Sums of squares for the gap of a qutrit chain with a matrix-product ground state

On an infinite chain with the states |0⟩, |1⟩, |2⟩, Ω has amplitudes ⋯A(s₁)A(s₂)⋯, where
A(0) = [[0,0], [1,0]]
A(1) = [[0,0], [1,−1]]
A(2) = [[0,1], [0,0]]
In H = Σhᵢ, each h projects 2 adjacent sites on the kernel of their density matrix in Ω. Bound the bulk gap Δ.

All bounds are rounded outwards (lower ones down, upper ones up). The percentage width comes from the printed bounds, as does the percentage after “at least”, which is rounded down.

The entries of A(s₁)A(s₂) give the 2-site states that occur in Ω:
(1,1): |20⟩ + |21⟩
(1,2): −|21⟩
(2,1): −|10⟩ − |11⟩
(2,2): |02⟩ + |11⟩ + |12⟩
They span 4 of 9 dimensions. Products of length 2 span all 2×2 matrices and 3 sites have exactly 4 zero-energy states. So on any longer stretch those differ only by their end indices, and Ω is the infinite chain's only one. The range of h, split into the parts P that it does not mix, is the orthogonal complement, spanned by these orthogonal vectors (squared norms in brackets):
P₁: φ₁ = |00⟩ (1)
P₂: φ₂ = |01⟩ (1)
P₃: φ₃ = |22⟩ (1)
P₄: φ₄ = |02⟩ − |12⟩ (2); φ₅ = |02⟩ + 2|10⟩ − 2|11⟩ + |12⟩ (10)

The transfer map E(X) = ΣA(s)XA(s)ᵀ is [[0,0,0,1], [0,0,0,0], [0,0,0,0], [2,−1,−1,1]] on X₁₁,X₁₂,X₂₁,X₂₂. From (x + 1)x²(x − 2) = 0 its top eigenvalue is λ = 2, with left eigenvector L = [[2,−1], [−1,2]] and right R = diag(1, 2). The next in modulus is −1, so the correlation length is 1.44.

Upper bound. Superpose, with phases zˣ = e^(ikx), the states in which site x has B in place of A, where B(0) = 4e₂₁ − e₂₂, B(1) = −e₁₂ + 4e₂₁, B(2) = −4e₁₂ in matrix units eᵢⱼ. A term of H feels only the copies with B under it, and each φ with N ≠ 0 contributes:
φ | N = ⟨φ|BA + zAB⟩ | tr(N†LNR)/‖φ‖²
φ₁ | −e₂₁ | 2
φ₂ | −e₂₁ + (1−z)e₂₂ | 10 − 8 cos k
φ₅ | −2e₁₂ + (8−4z)e₂₂ | 40 − (144/5) cos k
The sum 52 − (184/5) cos k, over λ²tr(LR) = 24, is the energy per site: 37/10 at k = π. Less their component −1/6 along Ω, copies 0,1,2,3 sites apart overlap by 407/36, −76/9, 325/72, −325/144, and the Fourier sum of all overlaps is the squared norm per site, 185/4. So Δ ≤ 2/25. The single mode Σₓe^(ikx)(Oₓ − ⟨O⟩)Ω with O = |2⟩⟨2| and k = π gives 1/10. Optimizing B on 1, 2, 3, 4, 5 sites (8, 24, 72, 216, 648 parameters, 3 s) gives Δ ≤ 0.0774, 0.06569, 0.06516, 0.065116, 0.065114 at k = π.

Lower bounds. Let εₘ be the least nonzero level of m consecutive terms with open ends. Terms more than 1 apart commute, so their products are ≥ 0, and ‖h‖ ≤ 1. Squaring the block and adding its translates, as Knabe did, then gives Δ ≥ (mεₘ − 1)/(m − 1), which no length below makes positive. More flexibly, a semidefinite program makes Σᵢⱼhᵢhⱼ/(m − |i − j|) − γΣhᵢ/m + Y⊗1 − 1⊗Y ≥ 0 on the block, where Y acts on the excited states of m − 1 terms, within each class of strings that they connect. Over all translates Y cancels and only distant products are missing, so H² ≥ γH and Δ ≥ γ.
m | largest matrix | εₘ ≥ | unknowns in Y | γ | seconds
2 | 12 | 0.1514 | 6 | fails (≈ −0.41) | 0.02
3 | 36 | 0.1251 | 75 | 0.0221 | 0.1
4 | 108 | 0.1064 | 767 | 0.06451 | 0.7
5 | 324 | 0.0959 | 7217 | 0.065025 | 67

What mattered at m = 4. Each version of that inequality is limited by a worst block state (uncertified), whose products at distance 0, 1, … add up to about the best γ, in units of its energy. With Y = 0 it has 17, 31, 33, 19% of its energy on successive terms, whereas Y forces equal shares.
version | % of its energy in the leading parts of h | products by distance | γ
Y = 0 | P₄: 75, P₂: 17, P₁: 8 | 1.000, −1.241, 0.085, 0.001 | none
no products beyond distance 1 | P₄: 79, P₂: 19, P₁: 2, the rest: <1 | 1.000, −1.114 | none
full | P₄: 76, P₂: 20, P₁: 4 | 1.0000, −1.0214, 0.0839, 0.0020 | 0.06451
The best trial state puts 4, 20, ≈0, 76% of its energy in P₁, P₂, P₃, P₄.

So 0.065025 ≤ Δ ≤ 0.065114, a width of 0.14% of the upper bound. The level ε₅ exceeds Δ by at least 47%. A ring of 9 sites has gap 0.0801 (uncertified), but these bounds are for the infinite chain.